Saturation field of competing exchange on a modulated body-centred cubic lattice, J = (1, 0.6, −1)

Spins 1/2 sit on an infinite body-centred cubic lattice with a periodic pattern of couplings. Its 3D cell has four sites (A1 to A4), and A2(0,0,−1) is A2 shifted by (0,0,−1) cells. Each cell's 16 bonds form three symmetry classes:
class 1, J₁ = 1: A1–A2, A1–A2(0,0,−1), A3–A4, A3–A4(1,0,0) (making chains)
class 2, J₂ = 0.6: A1–A4, A1–A4(1,0,0), A1–A4(0,−1,0), A1–A4(0,−1,−1), A2–A3, A2–A3(0,−1,0), A2–A3(0,0,1), A2–A3(−1,−1,0) (making separate nets)
class 3, J₃ = −1: A1–A2(0,−1,−1), A1–A2(−1,−1,−1), A3–A4(1,1,0), A3–A4(1,1,1) (making chains)
H = Σ J Sᵢ·Sⱼ − h Σ Sᶻᵢ counts each bond once, with ħ = 1. Bound h*, the least h at which the fully polarized state is a ground state.

Bounds are rounded outwards (lower ones down, upper ones up). Gaps come from the printed bounds.

Let p₁, p₂, p₃ average the singlet projector Π = 1/4 − S·S by class, and n average ν = 1/2 − Sᶻ. A cell's energy exceeds the polarized state's by −4p₁ − 4.8 p₂ + 4p₃ + 4hn. Since 0 ≤ Πᵢⱼ ≤ νᵢ + νⱼ, and the antiferromagnetic couplings sum to 4.4 at A1, h* ≤ 4.4.

Give a magnon, or one flipped spin, the amplitudes u = −1, 1, 0, 0 on A1, A2, A3, A4, changing sign with each step along the second axis. A bond's Π is then (Δu)²/2, and by class Σ(Δu)² is 2 × 2² = 8, 8 × 1² = 8 and 0. So h* ≥ (8 + 0.6 × 8)/(2 × 2) = 16/5 = 3.2.

This optimized state lies below the polarized one for h under its entry, by interval arithmetic.
state | h* ≥
one magnon, with Bloch phases (0°, 118°, 0°) per cell | 3.532
A search for compact bound states of two, three or four magnons found none that beats one magnon.

Spread the coefficients of −4p₁ − 4.8 p₂ + 4p₃ + 4hn over a cluster to make an operator W, perhaps with added terms whose weights cancel over equivalent places. If W ≥ 0, then summing its symmetry copies shows that no state lies below the polarized one, so h* ≤ h. Here is one of 12 clusters tried with tuned weights, the best trade-off of bound and simplicity in its size range:
I, a class-1 bond with four of its 14 neighbours: A1, A2, A4, A3(0,−1,0), A4(1,0,0), A3(−1,−1,0)
The table has the best h at which a search by Newton's method certified each, to 0.001, with the number of free weights in brackets.
cluster | sites | equal weights | tuned weights | added pair terms | added three-site terms | gap relative to 3.532 | seconds
I | 6 | 7.962 | 3.533 (1) | none free | none free | 0.028% | 1

At h = 3.54, number the sites of I from 1 to 6 and share out these weights evenly:
Π, class 1, total −4: −4 over 1–2
Π, class 2, total −4.8: −4.8 over 1–3, 1–5, 2–4, 2–6
Π, class 3, total 4: 4 over 3–6, 4–5
ν, total 14.16: 11.07 over 1, 2; 3.09 over 3, 4, 5, 6
With 1 to 6 flipped spins, W's lowest levels are 0.0031, 0.012, 0.17, 0.36, 3.4, 14. Interval Cholesky factorization proves W ≥ 0.0031 outside the polarized state, where it vanishes, so h* ≤ 3.54. The table's 3.533 comes from a separate certificate at that h, with the weights tuned to seven decimals.

The best upper bound is the table's entry for I with tuned weights, whose certificate isn't printed. So 3.532 ≤ h* ≤ 3.533. The two sides are only 0.001 apart.